The magnetization curve of the spin-½ Heisenberg two-leg ladder

Each cell n ∈ ℤ has spins aₙ and bₙ of length ½ (ħ = 1), and

H = H₀ − h Sᶻ_total, with H₀ = Σₙ [aₙ·aₙ₊₁ + bₙ·bₙ₊₁ + aₙ·bₙ].

Bound M, the ground state's Sᶻ per cell, for h ≥ 0.

Bounds on energies, M and h are rounded outwards (lower ones down, upper ones up). Widths come from the printed bounds.

Let e(h) be the ground-state energy per cell. At h = 0.75, the translates of

K = 0.5 a₁·a₂ + 0.5 a₂·a₃ + 0.5 b₁·b₂ + 0.5 b₂·b₃ + 0.1 a₁·b₁ + 0.8 a₂·b₂ + 0.1 a₃·b₃ − 0.15 aᶻ₁ − 0.45 aᶻ₂ − 0.15 aᶻ₃ − 0.15 bᶻ₁ − 0.45 bᶻ₂ − 0.15 bᶻ₃

add up to H. The lowest sectors of K begin at −1.028 for total Sᶻ = −1 (15 states), −1.2802 for 0 (20), −1.268 for 1 (15) and −1.005 for 2 (6). So e(0.75) ≥ −1.281.

Below, L ≤ e comes in the same way from clusters of up to nine spins, with the best added operator that cancels between translates. These are separate certificates, which are not printed, and L(0.75) = −1.201 improves on the bound from K. A matrix-product state with ⟨H₀⟩ ≤ ε and magnetization m (both rounded safely) gives e ≤ U = ε − hm, rounded up. Reversing all spins shows that M ≥ 0 for h > 0. A ground state at h is a trial state at h′, so (h′ − h)M ≤ U(h) − L(h′), and the best h′ on each side gives the last column. A cluster certificate proves M = 1 for h > 3.001.

h | ε | m | U | L | proved M
0 | −1.156 | 0 | −1.156 | −1.179 | within ±0.048
0.25 | −1.156 | 0 | −1.156 | −1.179 | 0 to 0.090
0.5 | −1.156 | 0 | −1.156 | −1.18 | 0 to 0.18
0.75 | −1.0827 | 0.123 | −1.1749 | −1.201 | 0 to 0.26
1 | −1.0165 | 0.1988 | −1.2153 | −1.248 | 0.07 to 0.33
1.25 | −0.9342 | 0.2719 | −1.274 | −1.301 | 0.14 to 0.40
1.5 | −0.8319 | 0.3463 | −1.3513 | −1.379 | 0.20 to 0.47
1.75 | −0.7068 | 0.4232 | −1.4474 | −1.474 | 0.29 to 0.56
2 | −0.5569 | 0.5031 | −1.5631 | −1.586 | 0.36 to 0.63
2.25 | −0.3808 | 0.586 | −1.6993 | −1.724 | 0.45 to 0.70
2.5 | −0.1726 | 0.6736 | −1.8566 | −1.874 | 0.54 to 0.79
2.75 | 0.0942 | 0.775 | −2.037 | −2.056 | 0.65 to 0.86
3 | 0.75001 | 1 | −2.24999 | −2.25001 | 0.77 to 1
3.25 | 0.75 | 1 | −2.5 | −2.5 | 1

The trial states stay at m ≈ 0 from h = 0 to 0.5, but with U − L up to 0.024 there, M is held only loosely. The trial state at h = 0 has, averaged over n, ⟨aₙ·aₙ₊₁⟩ = −0.350, ⟨bₙ·bₙ₊₁⟩ = −0.350 and ⟨aₙ·bₙ⟩ = −0.456.

At h = 0.25, the rows 0 and 0.75 give (−1.179 + 1.156)/0.25 ≤ M ≤ (−1.156 + 1.201)/0.5. That interval depends on the cluster (a run of sites in the order a₁, b₁, a₂, …) as follows.

best of up to three clusters of each length, by the sum of both L | L(0) | L(0.75) | M(0.25) | width, as a part of saturation | time
a₁…b₂ | −1.617 | −1.617 | 0 to 0.93 | 93% | 0.04 s
a₁…a₃ | −1.363 | −1.384 | 0 to 0.46 | 46% | 0.07 s
b₁…a₄ | −1.217 | −1.252 | 0 to 0.20 | 20% | 0.09 s
a₁…a₄ | −1.206 | −1.222 | 0 to 0.14 | 14% | 0.2 s
b₁…a₅ | −1.206 | −1.211 | 0 to 0.11 | 11% | 0.5 s
first table (up to 9 spins) | −1.179 | −1.201 | 0 to 0.090 | 9.0% | 5 s

The rounded table can't prove an exactly flat plateau, but it limits how wide one can be. A state of magnetization M has ⟨H₀⟩ ≥ L + hM for every row of the first table. To be a ground state it must lie at or below every trial energy, which is possible only between the fields listed here for chosen values of M.

M | ⟨H₀⟩ ≥ | lowest h | highest h
0 | −1.179 | 0 | (−1.0827 + 1.179)/0.123 ≤ 0.79
1/2 | −0.586 | (−0.586 + 0.8319)/(0.5 − 0.3463) ≥ 1.59 | (−0.1726 + 0.586)/(0.6736 − 0.5) ≤ 2.39